Barta's bound for the Heisenberg model on an 18-site fragment of the honeycomb lattice

For 18 spins 1/2, H = Σ Sᵢ·Sⱼ over 20 bonds: 1–2, 1–3, 2–4, 3–6, 4–5, 4–7, 5–8, 6–7, 6–9, 7–10, 9–11, 10–12, 11–12, 11–14, 12–15, 13–16, 14–17, 15–16, 15–18, 17–18. Bound the lowest energy E with total Sᶻ = 0, and the step from E to the lowest energy with Sᶻ = 1.

Bounds are rounded outwards (lower ones down, upper ones up) unless marked “about”. Errors and the step's range come from the printed bounds.

Rotating the sublattice {1,4,6,8,10,11,13,15,17} by π about z (Marshall) makes every exchange element −1/2, so E ≥ min Hψ/ψ for any ψ > 0 on the 48,620 configurations with 9 spins down. By Lieb–Mattis the ground state has spin (9 − 9)/2 = 0, so E is its energy. If a counts antiparallel bonds, ψ = 1 has Hψ/ψ = 5 − a. As a is at most 20 and averages 20×2×9×9/(18×17) = 180/17, −15 ≤ E ≤ −5.588.

Take ψ = tᵃ with t = 1.37. Exchanging an antiparallel bond's spins adds −½t^(the change in a) to the diagonal energy. The worst configuration at each a:
a | configurations | down spins of the worst | Hψ/ψ
20 | 2 | {1,4,6,8,10,11,13,15,17} | −5 − ½(2t⁻¹ + 4t⁻² + 10t⁻³ + 4t⁻⁴) ≥ −9.308
19 | 4 | {1,4,5,6,10,11,13,15,17} | −4.5 − ½(t + 2t⁻¹ + 5t⁻² + 8t⁻³ + 3t⁻⁴) ≥ −9.229
18 | 22 | {2,3,5,6,10,11,13,15,17} | −4 − ½(2 + 6t⁻¹ + 3t⁻² + 5t⁻³ + 2t⁻⁴) ≥ −9.246
17 | 124 | {1,4,6,7,8,11,13,15,17} | −3.5 − ½(t³ + 6t⁻¹ + 6t⁻² + 4t⁻³) ≥ −9.352
16 | 398 | {1,4,5,6,11,12,13,15,17} | −3 − ½(t³ + t + 1 + 6t⁻¹ + 5t⁻² + 2t⁻³) ≥ −9.382
15 | 1164 | {2,3,5,9,10,12,13,15,17} | −2.5 − ½(t³ + t² + 1 + 9t⁻¹ + 3t⁻²) ≥ −9.308
14 | 2732 | {2,3,5,6,10,11,12,13,17} | −2 − ½(t⁴ + 2t + 3 + 6t⁻¹ + 2t⁻²) ≥ −9.354
13 | 4900 | {2,3,5,9…13,17} | −1.5 − ½(t⁴ + t³ + 3t + 1 + 4t⁻¹ + 3t⁻²) ≥ −9.362
12 | 7168 | {1,3,4,5,10,11,12,13,17} | −1 − ½(t⁴ + t³ + 4t + 3 + 2t⁻¹ + t⁻²) ≥ −9.284
11 | 8532 | {2,3,4,5,11…15} | −0.5 − ½(t⁴ + 2t³ + t² + 3t + 1 + 2t⁻¹ + t⁻²) ≥ −9.323
10 | 8350 | {2,3,4,5,11,12,14,15,16} | −½(t⁴ + 3t³ + t² + 3t + 1 + t⁻²) ≥ −9.379
9 | 6784 | {1,3,5,10…14,17} | 0.5 − ½(t⁴ + 3t³ + 2t² + 2t + t⁻¹) ≥ −8.731
8 | 4686 | {1,3,5,8,10…14} | 1 − ½(t⁴ + 4t³ + 2t² + t) ≥ −8.466
7 | 2428 | {2,4,6,7,9,11,13,14,16} | 1.5 − ½(t⁴ + 4t³ + 2t²) ≥ −7.281
6 | 952 | {2,4,5,8,9,11,13,14,16} | 2 − ½(2t⁴ + 2t³ + 2t²) ≥ −5.972
5 | 300 | {1,2,3,6,9,11,13,14,16} | 2.5 − ½(2t⁴ + 2t³ + t²) ≥ −4.533
4 | 66 | {4,5,7,8,10,12,13,15,16} | 3 − ½(2t⁴ + 2t³) ≥ −3.095
3 | 4 | {1…7,9,10} | 3.5 − ½(2t³ + t) ≥ 0.243
2 | 4 | {1…9} | 4 − ½(2t³) ≥ 1.428
So E ≥ −9.382. Raising t worsens the row a = 10, and lowering it a = 16. Numerically, those values of a hold 0.48% and 17% of the true state's weight.

For comparison, H is the sum of the stars of 1, 2 and 3 bonds around {1,4,6,8,10,11,13,15,17}, with the minima −(1 + 2)/4, −(2 + 2)/4 and −(3 + 2)/4, so E ≥ −2×0.75 − 3×1 − 4×1.25 = −9.5.

The eigenvector certifies −8.45814 ≤ E ≤ −8.45813. Barta's and Rayleigh's bounds, each optimized, with parameters counted after symmetry and errors relative to that upper end:
  tᵃ (1 parameter): −9.382 (11%) and −7.929 (6.3%)
  a factor per bond (10 parameters, 0.2 s): −9.180 (8.5%) and −8.181 (3.3%)
  + pairs at distance 2 (25 parameters, 0.5 s): −9.017 (6.6%) and −8.293 (2.0%)
  + all pairs (71 parameters, 4 s): −8.725 (3.2%) and −8.435 (0.27%)
Rayleigh's best t is about 1.620, and at its unrounded value Barta's bound is about −14.4.

With 8 spins down, such functions give [−8.481, −8.083]. So by them alone the singlet–triplet gap lies between −8.481 + 8.435 = −0.046 and −8.083 + 8.725 = 0.642, which doesn't even show its sign. That sector's eigenvector certifies [−8.11729, −8.11728], and the two eigenvectors narrow the difference to [0.34084, 0.34086].